Weighted clusters for the spin-1/2 Heisenberg model in a field on the bilayer Union Jack lattice, J = (1, 1, 1, 1), h = 2.5

Spins 1/2 sit on the infinite bilayer Union Jack lattice. Its 2D cell has four sites (A1, A2, B1, B2), and A1(1,0) is A1 shifted by (1,0) cells. Each cell's 14 bonds form four symmetry classes:
class 1, J₁ = 1: A1–A1(1,0), A1–A1(0,1), A2–A2(1,0), A2–A2(0,1) (in a layer, making separate nets)
class 2, J₂ = 1: A1–B1, A1–B1(−1,0), A1–B1(0,−1), A1–B1(−1,−1), A2–B2, A2–B2(−1,0), A2–B2(0,−1), A2–B2(−1,−1) (in a layer, making separate nets)
class 3, J₃ = 1: A1–A2 (rungs, making dimers)
class 4, J₄ = 1: B1–B2 (rungs, making dimers)
H = Σ J Sᵢ·Sⱼ − h Σ Sᶻᵢ counts each bond once, with h = 2.5 and ħ = 1. Bound the ground-state energy per site, e.

Bounds are rounded outwards (lower ones down, upper ones up), and the levels in the term-by-term sum down. Unless stated otherwise, gaps and percentages come from the printed numbers.

Let c₁, c₂, c₃, c₄ be the means of ⟨S·S⟩ over each class and m(A), m(B) those of ⟨Sᶻ⟩ over each letter's sites. Then e = c₁ + 2c₂ + 0.25 c₃ + 0.25 c₄ − 1.25 m(A) − 1.25 m(B). Let each bond take the field (5/18)|J| from an A site and 0.5 |J| from a B site. One bond splits by its total Sᶻ, with levels −0.75, 0.25, −1/36, 19/36 in classes 1 and 3; −0.25 ± √(0.5² + (1/9)²), −5/36, 23/36 in class 2; −0.75, 0.25, −0.25, 0.75 in class 4. Term by term, e ≥ −(3/2) × 0.75 − 2 × 0.7622 = −2.6494.

Any state bounds e from above. These repeat a unit along the given cell vectors, perhaps with commuting or disjoint gates on top, so that interval arithmetic can evaluate them on the infinite lattice.
optimized unit | repeated by | e ≤
eight unentangled spins | (1,1) (1,−1) | −0.8812
eight spins with 28 commuting gates exp(−iθSᶻSᶻ), one a bond, in local axes | (1,1) (1,−1) | −0.9861
one 16-site and one 8-site cluster | (2,0) (1,−3) | −0.9474
one 16-site cluster joined by four 4-site gates | (2,−2) (1,1) | −0.9930

For Anderson's cluster bound, spread one cell's total couplings, 4 for c₁, 8 for c₂, 1 for c₃, 1 for c₄, −5 for m(A) and −5 for m(B), over the matching terms in a cluster, to make an operator W. Averaged over its symmetry copies, ⟨W⟩ = 4e in the ground state, so e ≥ λ/4 for its lowest eigenvalue λ. The weights can be tuned, and other terms added with weights that cancel over equivalent places, since neither changes that average. These are five of 33 clusters tried with tuned weights, each the best trade-off of bound and simplicity in its size range, except IV, picked as a weaker contrast:
I, B1 with its five neighbours and one further site: B1, A1, A1(1,1), A1(1,0), A1(0,1), B2, A2
II, B1 with its five neighbours and three further sites: B1, A1, A1(1,1), A1(1,0), A1(0,1), B2, A2, A2(1,0), A2(0,1)
III, a class-1 bond with eight of its 14 neighbours and two further sites: A1, A1(1,0), B1, B1(0,−1), A2, A2(1,0), B2, B2(0,−1), A1(0,1), A1(0,−1), A1(1,1), A1(1,−1)
IV, a square with eight of its 24 neighbours: A1, A2, A2(1,0), A1(1,0), B1, B2, B1(0,−1), B2(0,−1), A1(−1,0), A2(−1,0), A1(2,0), A2(2,0)
V, a class-1 bond with ten of its 14 neighbours and two further sites: A1, A1(1,0), B1, B1(0,−1), A2, A2(1,0), B2, B2(0,−1), A1(−1,0), A1(2,0), A1(0,1), A1(0,−1), A1(1,1), A1(1,−1)

The table has certified lower bounds on e, with the number of free weights in brackets. The gap is from a row's best bound to the best trial state's energy, relative to that energy's magnitude, 0.9930.
cluster | sites | bonds by class | equal weights | tuned weights | added pair terms | added three-site terms | gap | seconds
I | 7 | 4+5+1+1 | −1.2195 | −1.1319 (8) | −1.1229 (24) | −1.1131 (73) | 12% | 0.8
II | 9 | 6+7+3+1 | −1.1376 | −1.1101 (12) | −1.1070 (44) | −1.1061 (196) | 11% | 2
III | 12 | 8+12+2+2 | −1.1302 | −1.0779 (8) | −1.0677 (26) | −1.0643 (112) | 7.2% | 27
IV | 12 | 6+8+4+2 | −1.5009 | −1.1643 (3) | −1.1606 (9) | −1.1563 (27) | 16% | 4
V | 14 | 10+12+2+2 | −1.2011 | −1.0644 (10) | −1.0508 (42) | not run | 5.8% | 15
On V, tuned weights close 66% of the gap from −1.2011 and added pair terms 6.5%. The 9 sites of II beat the 12 of IV by 0.0502.

Number the sites of V from 1 to 14. Each row's terms share its weight evenly.
for | terms | equal weight | mean in a ground state of that W | tuned weight
c₁ | 1–2 | 0.4 | 0.064 | 1.12
c₁ | 1–9, 2–10 | 0.8 | −0.244 | 0.51
c₁ | 1–11, 1–12, 2–13, 2–14 | 1.6 | −0.148 | 2
c₁ | 5–6 | 0.4 | 0.209 | 0.12
c₁ | 11–13, 12–14 | 0.8 | −0.653 | 0.25
c₂ | 1–3, 1–4, 2–3, 2–4 | 8/3 | −0.267 | 4.93
c₂ | 3–11, 3–13, 4–12, 4–14 | 8/3 | −0.032 | 2.71
c₂ | 5–7, 5–8, 6–7, 6–8 | 8/3 | −0.299 | 0.36
c₃ | 1–5, 2–6 | 1 | −0.344 | 1
c₄ | 3–7, 4–8 | 1 | 0.005 | 1
m(A) | 1, 2 | −1 | −0.146 | −2.87
m(A) | 5, 6 | −1 | 0.004 | −0.32
m(A) | 9, 10 | −1 | 0.457 | −0.17
m(A) | 11, 12, 13, 14 | −2 | 0.002 | −1.64
m(B) | 3, 4 | −2.5 | 0.369 | −4.35
m(B) | 7, 8 | −2.5 | 0.313 | −0.65
Equal weights let c₁ be −0.653 on 11–13 but 0.209 on the equivalent 5–6. Tuning gives these two terms the weights 0.13 and 0.12, and both means become −0.286 in a mixture of the tuned W's lowest states. For total Sᶻ = 0, 1, 2, 3, 4, W's lowest levels are −4.1372, −4.2186, −4.2575, −4.2540, −4.1889, and no other sector goes below the least of them. With these rounded weights, interval Cholesky factorization proves W ≥ −4.2576, so e ≥ −1.0644.

That optimum still tells apart operators that the lattice makes equivalent. Added terms equalize the sets (a), (b) and (c) in turn, each the best of up to four tried, using eight of the 32 further free weights.
set | added terms | mean just before its turn | weight
(a) | SˣSˣ + SʸSʸ on 1–2 | −0.147 | −1.21
(a) | SˣSˣ + SʸSʸ on 1–9, 2–10 | −0.127 | 0.64
(a) | SˣSˣ + SʸSʸ on 1–11, 1–12, 2–13, 2–14 | −0.133 | −0.32
(a) | SˣSˣ + SʸSʸ on 5–6 | −0.126 | 0.16
(a) | SˣSˣ + SʸSʸ on 11–13, 12–14 | −0.110 | 0.73
(b) | SˣSˣ + SʸSʸ on 1–6, 2–5 | 0.075 | −0.63
(b) | SˣSˣ + SʸSʸ on 5–9, 6–10 | 0.112 | 0.4
(b) | SˣSˣ + SʸSʸ on 5–11, 5–12, 6–13, 6–14 | 0.079 | 0.23
(c) | SˣSˣ + SʸSʸ on 1–7, 1–8, 2–7, 2–8 | 0.025 | −0.61
(c) | SˣSˣ + SʸSʸ on 3–5, 3–6, 4–5, 4–6 | 0.049 | 0.36
(c) | SˣSˣ + SʸSʸ on 7–11, 7–13, 8–12, 8–14 | 0.062 | 0.25
The 16 earlier weights are now 2.06, 0.16, 2.25, −0.11, −0.36, 4.94, 2.75, 0.31, 1, 1, −3.07, −0.25, −0.07, −1.61, −4.29, −0.71. With this rounding, W ≥ −4.2260, so e ≥ −1.0565, a gain of 0.0079. With unrounded weights, the three steps bring 44%, 28% and 28% of the gain. The table's −1.0508 comes from a separate certificate, with all 42 free weights tuned to seven decimals.

The best lower bound is the table's entry for V with added pair terms, whose certificate isn't printed. So −1.0508 ≤ e ≤ −0.9930, which is 0.1118 to 0.1696 below the unentangled state's −0.8812.
uncertified mean | optimum of cluster V | best trial state | difference × coefficient in e
c₁ | −0.2964 | −0.2530 | 0.0434
c₂ | −0.0610 | −0.0448 | 0.0324
c₃ | −0.3505 | −0.3039 | 0.0117
c₄ | 0.1569 | 0.2021 | 0.0113
m(A) | 0.0290 | 0.0362 | −0.0090
m(B) | 0.4381 | 0.4638 | −0.0321
The last column adds up to 0.0577, which differs from cluster V's gap of 0.0578 owing to rounding.

Retuning cluster III, without added terms, at other values of h gives these bounds, beside some of its uncertified means:
h | e ≥ | m(A) | m(B)
1 | −0.8236 | 0.03 | 0.12
1.5 | −0.8735 | 0.02 | 0.21
2 | −0.9640 | 0.03 | 0.41
3 | −1.1973 | 0.03 | 0.46
3.5 | −1.3271 | 0.07 | 0.48
4.5 | −1.6327 | 0.16 | 0.50
Used as a trial state at another h, the original ground state has energy e + (−0.5 m(A) − 0.5 m(B))(h − 2.5), which can't be below that row's bound. Since e ≤ −0.9930, h = 4.5 gives 0.5 m(A) + 0.5 m(B) ≤ (−1.6327 + 0.9930)/(−2) ≤ 0.320 and h = 1.5 gives 0.5 m(A) + 0.5 m(B) ≥ (−0.8735 + 0.9930)/1 ≥ 0.119.